Second-order perturbation theory made rigorous: a lower bound on the ²S energy of As²⁴⁺

In As²⁴⁺, N = 9 electrons move around a fixed nucleus of charge Z = 33. In atomic units their nonrelativistic Hamiltonian is H = Σ h_i + Σ 1/r_ij, with h = −½∇² − Z/r and the second sum over the 36 pairs. We bound E, the lowest energy with total spin S = 1/2, orbital angular momentum L = 0 and even parity, in the continuum and not just in a basis set. H conserves those and the z components of S and L, so we fix them all. States and levels of H always mean those of this sector. Working is shown rounded, but the final bounds have been verified in interval arithmetic from the exact integrals. Bounds on E are rounded outwards, and the windows between them come from the printed numbers. Some other working uses unrounded values, so its last digits may not match, and a number printed as zero may only be small.

Shells and pairs
The levels of h are −Z²/2n², which is −544.5 for the K shell (1s) and −136.125 for the L shell (2s and 2p). Call everything orthogonal to them external, or X. There h ≥ −Z²/18 = −60.5. The lowest occupation of the shells is K²L⁷, with a one-electron energy of −(15/8)Z² = −2041.875. Its only ²S term comes from the configuration 1s² 2s 2p⁶. Call it Φ. Here are the hydrogenic pair states ψ, with the mean number of pairs that Φ has in each. The last column is the squared norm of the part of ψ/r₁₂ in which both electrons are external.
pair | number | ⟨r₁₂⟩ | ⟨1/r₁₂⟩ | both external
1s² ¹S | 1 | 0.06629 | 20.62 | 209
1s2s ¹S | 1/2 | 0.1870 | 7.650 | 39.6
1s2s ³S | 3/2 | 0.1897 | 6.202 | 1.08
1s2p ¹P° | 3 | 0.1548 | 8.576 | 20.6
1s2p ³P° | 9 | 0.1631 | 7.449 | 4.77
2s² ¹S | 0 | 0.2565 | 4.963 | –
2s2p ¹P° | 3/2 | 0.2038 | 6.316 | 14.0
2s2p ³P° | 9/2 | 0.2699 | 4.383 | 1.73
2p² ¹S | 1 | 0.2070 | 7.154 | 35.7
2p² ³P | 9 | 0.2188 | 5.414 | 3.93
2p² ¹D | 5 | 0.2141 | 6.110 | 14.0
The pairs 2s² ¹S and 2p² ¹S have the same symmetry. The element between them is 0.05720 for r₁₂.

The upper bound
Summed over the pairs, the repulsion is 20.62 + (1/2)·7.650 + (3/2)·6.202 + 3·8.576 + 9·7.449 + (3/2)·6.316 + (9/2)·4.383 + 7.154 + 9·5.414 + 5·6.110 = 242.1, so the hydrogenic state has the energy −1799.7. With Z − q in place of Z in its orbitals, it has −(15/8)(Z² − q²) + 7.338(Z − q). That is least at q = 1.96, and gives E ≤ −1806.9. Hydrogenic orbitals with the separate charges 32.6 for 1s, 30.9 for 2s and 29.3 for 2p, made orthogonal in order of n, give E ≤ −1811.1.

Floors under the other states
Bazley's inequality says that 1/r₁₂ ≥ Π(Π r₁₂ Π)⁻¹Π for any projector Π on pair states. For each pair we may choose Π according to where the other electrons are, since that commutes with everything that acts on the pair. Take Π to project on the KK, KL or LL pair states, whichever makes the number of K electrons 2. The resulting Hamiltonian conserves the occupation of the shells. With two K electrons, each pair within the K and L shells keeps a repulsion of 1/⟨r₁₂⟩. The exception is 2s² ¹S with 2p² ¹S, whose 2 × 2 matrix has to be inverted. That gives them 4.154 and 5.147, with −1.148 between them. All other pairs keep nothing.

In K²L⁶X, the K and L electrons must have spin 0 or 1. Of such terms, 1s² 2s² 2p⁴ ³P keeps the least repulsion, 15.09 + 5.348 + 3·5.270 + 2·6.460 + 6·6.132 + 4.154 + 2·4.906 + 6·3.705 + (1/3)·5.147 + 4·4.571 + (5/3)·4.672 = 149.9. In the same way, each other occupation that occurs in the sector has a floor under its energy.
occupation | one-electron energy ≥ | lowest term | repulsion kept | floor
K²L⁶X | −1966.2 | 1s² 2s² 2p⁴ ³P | 149.9 | −1816.3
K²L⁵X² | −1890.6 | 1s² 2s² 2p³ ⁴S° | 115.4 | −1775.2
KL⁸ | −1633.5 | – | 0 | −1633.5
KL⁷X | −1557.9 | – | 0 | −1557.9
KL⁶X² | −1482.2 | – | 0 | −1482.2
L⁸X | −1149.5 | – | 0 | −1149.5
L⁷X² | −1073.9 | – | 0 | −1073.9
Of the remaining occupations that symmetry doesn't rule out, K²L⁴X³ has the lowest floor, −1729.2.
Φ itself keeps a repulsion of 193.9, for an energy of −1848.0. So far, then, E ≥ −1848.0.

Treating Φ exactly
We needn't give up any repulsion in Φ. Let μ = ⟨Φ|H|Φ⟩ = −1799.7, and let R = (H − μ)Φ be the residual. Divide the states orthogonal to Φ into parts, such that H is at least the operator that equals μ + g_c on part c, and let w_c be the squared norm of R in that part. For a state aΦ + Σ χ_c, completing the square in each χ_c gives
⟨H − μ + x⟩ ≥ x|a|² + Σ [2 Re(a⟨χ_c|R⟩) + (x + g_c)|χ_c|²] ≥ [x − Σ w_c/(x + g_c)]|a|².
So E ≥ μ − x whenever every x + g_c is positive and x ≥ Σ w_c/(x + g_c). This is the Feshbach–Schur, or Löwdin, bound. Each gap g_c is a floor less μ.

Since Φ is an eigenstate of Σ h_i, R is just the part of (Σ 1/r_ij)Φ that is orthogonal to Φ. Its weight in K²L⁵X² is (3/2)·14.0 + (9/2)·1.73 + 35.7 + 9·3.93 + 5·14.0 = 170. Its weight in K²L⁶X can be estimated from the spherical mean Y(r) of the potential that an outer electron feels from the others. The external part of Y times its orbital has a squared norm of ⟨Y²⟩ less the part within K and L, which is 2399 − 2169 = 230 for 2s and 2861 − 2636 = 225 for 2p. That adds up to 1578 over the outer electrons, and with exchange and the other moves it is 1362. Its whole squared norm is the variance σ² = 2033, and the lowest gap is g = −16.6. Temple's inequality needs a gap g well above zero, and is of no use here. Our inequality with a single part needs x(x − 16.6) = 2033, or x = 54.1. But not all of R lies at the lowest floor. With one part for each occupation, x = 47.6:
part | weight w | gap g | w/(x + g)
K²L⁶X | 1362 | −16.6 | 44.0
K²L⁵X² | 170 | 24.5 | 2.4
KL⁸ | 38.5 | 166.2 | 0.2
KL⁷X | 125 | 241.9 | 0.4
KL⁶X² | 126 | 317.5 | 0.3
L⁸X | 2.65 | 650.2 | 0.0
L⁷X² | 209 | 725.9 | 0.3

Step 1
We can divide a part further by the hydrogenic shell n of its external electrons, counting the continuum as n = ∞. Beyond shell n, each has h ≥ −Z²/2(n + 1)². At each step we try separating the next shell wherever we can, as far as n = 4 for one external electron and n = 3 for two.

Fixing the angular momentum l of a lone external electron fixes the parity of the others and limits their L, which can rule out their lowest term. In each part of K²L⁶X that isn't yet divided by l, we try separating the l with the most weight among those that would raise the floor.

The Hamiltonian H′ behind the floors discards D = H − H′ ≥ 0, whose mean in Φ is Δ = 242.1 − 193.9 = 48.2. With P = |Φ⟩⟨Φ|, our bound amounts to dropping (1 − P)D(1 − P). If we drop (1 − τP)D(1 − τP) instead, R is multiplied by τ, and Φ loses (1 − τ)²Δ. Writing s = Σ w_c/(x + g_c), the condition becomes x ≥ (1 − τ)²Δ + τ²s, which at the best τ is x ≥ sΔ/(s + Δ).

Of the seven divisions that we try, we list the best two.
try | x falls by
separate n = 3 in K²L⁶X | 6.3
separate l = 1 in K²L⁶X | 1.9
use the discarded repulsion | 15.7
So we use the discarded repulsion. Then x = 31.8, with s = 93.6.

Step 2
Of the seven divisions that we try, we list the best three.
try | x falls by
separate n = 3 in K²L⁶X | 3.3
separate l = 1 in K²L⁶X | 1.3
separate n = 3 in K²L⁵X² | 0.1
So we separate n = 3 in K²L⁶X. Then x = 28.5, with:
part | weight w | gap g | w/(x + g)
K²L⁶X with n = 3 for X | 512 | −16.6 | 43.0
K²L⁶X with n ≥ 4 for X | 850 | 9.9 | 22.2

Step 3
The floors don't need any repulsion in Φ. So where Π would put a pair's electron back in the L shell to make K²L⁷, we can instead project on pairs with that electron in shell n = 3. The largest eigenvalue of r₁₂ is under 13.62/Z with a K partner and 16.81/Z with an L partner, so that shell's floor in K²L⁶X rises by 33(2/13.62 + 6/16.81) = 16.6. But Φ then keeps only its KK repulsion, so Δ grows to 227.1.

Of the eight divisions that we try, we list the best three.
try | x falls by
separate l = 1 in K²L⁶X with n = 3 for X | 1.1
separate n = 4 in K²L⁶X | 0.4
separate l = 1 in K²L⁶X with n ≥ 4 for X | 0.2
let the n = 3 electron of K²L⁶X feel the repulsion | −4.9
So we separate l = 1 in K²L⁶X with n = 3 for X, for which the lowest term is 1s² 2s 2p⁵ ³P°. Then x = 27.4, with:
part | weight w | gap g | w/(x + g)
K²L⁶X with l = 1 and n = 3 for X | 453 | −12.6 | 30.5
K²L⁶X with l ≠ 1 and n = 3 for X | 59.0 | −16.6 | 5.5

Step 4
Of the seven divisions that we try, we list the best three.
try | x falls by
separate n = 4 in K²L⁶X | 0.6
separate l = 1 in K²L⁶X with n ≥ 4 for X | 0.2
separate n = 3 in K²L⁵X² | 0.2
let the n = 3 electron of K²L⁶X feel the repulsion | −5.4
So we separate n = 4 in K²L⁶X. Then x = 26.8, with:
part | weight w | gap g | w/(x + g)
K²L⁶X with n = 4 for X | 140 | 9.9 | 3.8
K²L⁶X with n ≥ 5 for X | 710 | 22.1 | 14.5

Step 5
Of the seven divisions that we try, we list the best three.
try | x falls by
separate l = 1 in K²L⁶X with n = 4 for X | 0.0
separate l = 1 in K²L⁶X with n ≥ 5 for X | 0.1
separate n = 3 in K²L⁵X² | 0.2
let the n = 3 electron of K²L⁶X feel the repulsion | −4.2
We keep a try only if it lowers x by at least 1.2%, before rounding. Here none does, so we stop.

The proof
Take x = 26.9. The lowest gap of any state is −16.6, so every x + g_c is positive, and Σ w_c/(x + g_c) = 452.64/14.341 + 58.976/10.318 + 139.68/36.787 + 710.49/49.038 + 169.76/51.431 + 38.508/193.13 + 125.16/268.75 + 126.06/344.38 + 2.6508/677.13 + 208.63/752.75 = 60.18. With Δ = 48.23, that makes sΔ/(s + Δ) = 26.77 ≤ x. So E ≥ μ − 26.9, with μ ≥ −1799.8.

Result
−1826.7 ≤ E ≤ −1811.1. The window of 15.6 is 6.4% of the hydrogenic state's repulsion, where Bazley's inequality alone left 36.9.